Ground-state bootstrap of three planar rotors with nematic coupling

The angles φⱼ have period 2π, and nⱼ = −i ∂/∂φⱼ has no cut-off. H = n₁² + n₂² + 2n₃² + V, with
  V = cos φ₁ + cos φ₂ + cos φ₃ − cos(2φ₁ − 2φ₃) − cos(2φ₁ − 2φ₂) − cos(2φ₂ − 2φ₃).
Bound the ground energy E₀ on both sides.

Bounds, including derived ones, are rounded outwards (lower ones down, upper ones up). Gaps and growth factors come from the printed numbers.

The ground state is invariant under (φ₁, φ₂, φ₃) → (−φ₁, −φ₂, −φ₃) and (φ₁, φ₂) → (φ₂, φ₁). For an angle θ, write i[H, θ] = 2κm with [θ, m] = i, and V′ = i[m, V]. The stationarity of m sin tθ is the recursion 2κt⟨m cos tθ m⟩ = ⟨V′ sin tθ⟩ − ½κt³⟨cos tθ⟩. For instance, at t = 1:
  θ = 2φ₁ − 2φ₃: κ = 12, m = (n₁ − 2n₃)/6, V′ = (−sin φ₁ + 2 sin φ₃ + 6 sin(2φ₁ − 2φ₃) + 2 sin(2φ₁ − 2φ₂) + 4 sin(2φ₂ − 2φ₃))/6
    ⟨m cos θ m⟩ = (6 − 2⟨cos(2φ₁ − φ₃)⟩ − ⟨cos(φ₁ − 2φ₃)⟩ − 72⟨cos(2φ₁ − 2φ₃)⟩ + 4⟨cos(2φ₁ − 2φ₂)⟩ + 2⟨cos(2φ₂ − 2φ₃)⟩ + ⟨cos(3φ₁ − 2φ₃)⟩ + 2⟨cos(2φ₁ − 3φ₃)⟩ − 6⟨cos(4φ₁ − 4φ₃)⟩ − 2⟨cos(4φ₁ − 2φ₂ − 2φ₃)⟩ − 4⟨cos(2φ₁ + 2φ₂ − 4φ₃)⟩)/288
  θ = 2φ₁ − 2φ₂: κ = 8, m = 0.25n₁ − 0.25n₂, V′ = −0.25 sin φ₁ + 0.25 sin φ₂ + 0.5 sin(2φ₁ − 2φ₃) + sin(2φ₁ − 2φ₂) − 0.5 sin(2φ₂ − 2φ₃)
    ⟨m cos θ m⟩ = (4 − ⟨cos(2φ₁ − φ₂)⟩ − ⟨cos(φ₁ − 2φ₂)⟩ + 2⟨cos(2φ₁ − 2φ₃)⟩ − 32⟨cos(2φ₁ − 2φ₂)⟩ + 2⟨cos(2φ₂ − 2φ₃)⟩ + ⟨cos(3φ₁ − 2φ₂)⟩ + ⟨cos(2φ₁ − 3φ₂)⟩ − 2⟨cos(4φ₁ − 2φ₂ − 2φ₃)⟩ − 4⟨cos(4φ₁ − 4φ₂)⟩ − 2⟨cos(2φ₁ − 4φ₂ + 2φ₃)⟩)/128

For a real periodic F, H is the local energy ε = (H exp F)/exp F plus a positive form in the operators ∂ⱼ − ∂ⱼF. Take
  F = −0.62 cos φ₁ − 0.62 cos φ₂ − 0.34 cos φ₃ + 0.07 cos(2φ₁ − 2φ₃) + 0.11 cos(2φ₁ − 2φ₂) + 0.07 cos(2φ₂ − 2φ₃)
  ∂₁F = 0.62 sin φ₁ − 0.14 sin(2φ₁ − 2φ₃) − 0.22 sin(2φ₁ − 2φ₂)
  ∂₂F = 0.62 sin φ₂ + 0.22 sin(2φ₁ − 2φ₂) − 0.14 sin(2φ₂ − 2φ₃)
  ∂₃F = 0.34 sin φ₃ + 0.14 sin(2φ₁ − 2φ₃) + 0.14 sin(2φ₂ − 2φ₃)
  ε = −0.6072 + 0.38 cos φ₁ + 0.38 cos φ₂ + 0.32 cos φ₃ + 0.1922 cos 2φ₁ + 0.1922 cos 2φ₂ + 0.1156 cos 2φ₃ + 0.0952 cos(2φ₁ − φ₃) + 0.1364 cos(2φ₁ − φ₂) + 0.0868 cos(φ₁ − 2φ₃) + 0.1364 cos(φ₁ − 2φ₂) + 0.0952 cos(2φ₂ − φ₃) + 0.0868 cos(φ₂ − 2φ₃) − 0.1908 cos(2φ₁ − 2φ₃) − 0.1592 cos(2φ₁ − 2φ₂) − 0.1908 cos(2φ₂ − 2φ₃) − 0.0868 cos(3φ₁ − 2φ₃) − 0.1364 cos(3φ₁ − 2φ₂) − 0.0952 cos(2φ₁ − 3φ₃) − 0.1364 cos(2φ₁ − 3φ₂) − 0.0868 cos(3φ₂ − 2φ₃) − 0.0952 cos(2φ₂ − 3φ₃) + 0.0294 cos(4φ₁ − 4φ₃) + 0.0308 cos(4φ₁ − 2φ₂ − 2φ₃) + 0.0484 cos(4φ₁ − 4φ₂) + 0.0392 cos(2φ₁ + 2φ₂ − 4φ₃) + 0.0308 cos(2φ₁ − 4φ₂ + 2φ₃) + 0.0294 cos(4φ₂ − 4φ₃)
A sum of squares proves ε ≥ −1.92, so E₀ ≥ −1.92.

At level L, an operator O combines products of up to L of V's exponentials, and of up to L − 1 with one nⱼ. Every state has ⟨O†O⟩ ≥ 0, and the ground state is stationary and has ⟨O†[H, O]⟩ ≥ 0 too. The least and greatest ⟨H⟩ that they allow bound E₀, by exactly checked semidefinite duals. The gap is from the lower bound to the best trial energy, relative to the energy gained from V, −E₀ ≈ 1.24.

L | operators | lower, from ⟨O†O⟩ alone | lower | upper | gap | seconds
1 | 16 | −2.12 | −1.57 | none | 0.27 | 0.2
2 | 118 | −1.254 | −1.2425 | 0.95 | 0.0046 | 31

Trial states give E₀ ≤ −1.08 (a product state) and E₀ ≤ −1.2368 (all |nⱼ| ≤ 9). With constraints left out at level 2:

restriction | lower | distance from the best trial energy grows by
no exponential multiplies an nⱼ | −1.271 | ×6.0
⟨O†[H, O]⟩ ≥ 0 only at level 1, stationarity kept | −1.250 | ×2.3
no new operator uses φ₃ | −1.268 | ×5.5

The constraints bound other means too. The last two columns are uncertified.

mean of | certified at level 2, with ⟨H⟩ ≤ the trial energy | an optimum of ⟨O†O⟩ ≥ 0 at level 1 | product state
cos(2φ₁ − 2φ₂) | [0.189, 0.216] | 0.38 | 0.084
cos(2φ₁ − 2φ₃) | [0.124, 0.145] | 0.31 | 0.044
cos φ₁ | [−0.700, −0.658] | −0.73 | −0.69
n₁² | [0.345, 0.393] | 0.31 | 0.33

O = −sin φ₁ − sin φ₂ − 0.2 sin φ₃ has zero mean, ⟨O[H, O]⟩ ≤ 1.318 and ⟨O²⟩ ≥ 0.873, so E₁ − E₀ ≤ 1.510 (diagonalization gives 1.340). Second-order perturbation theory gives −1.396, which is provably too low.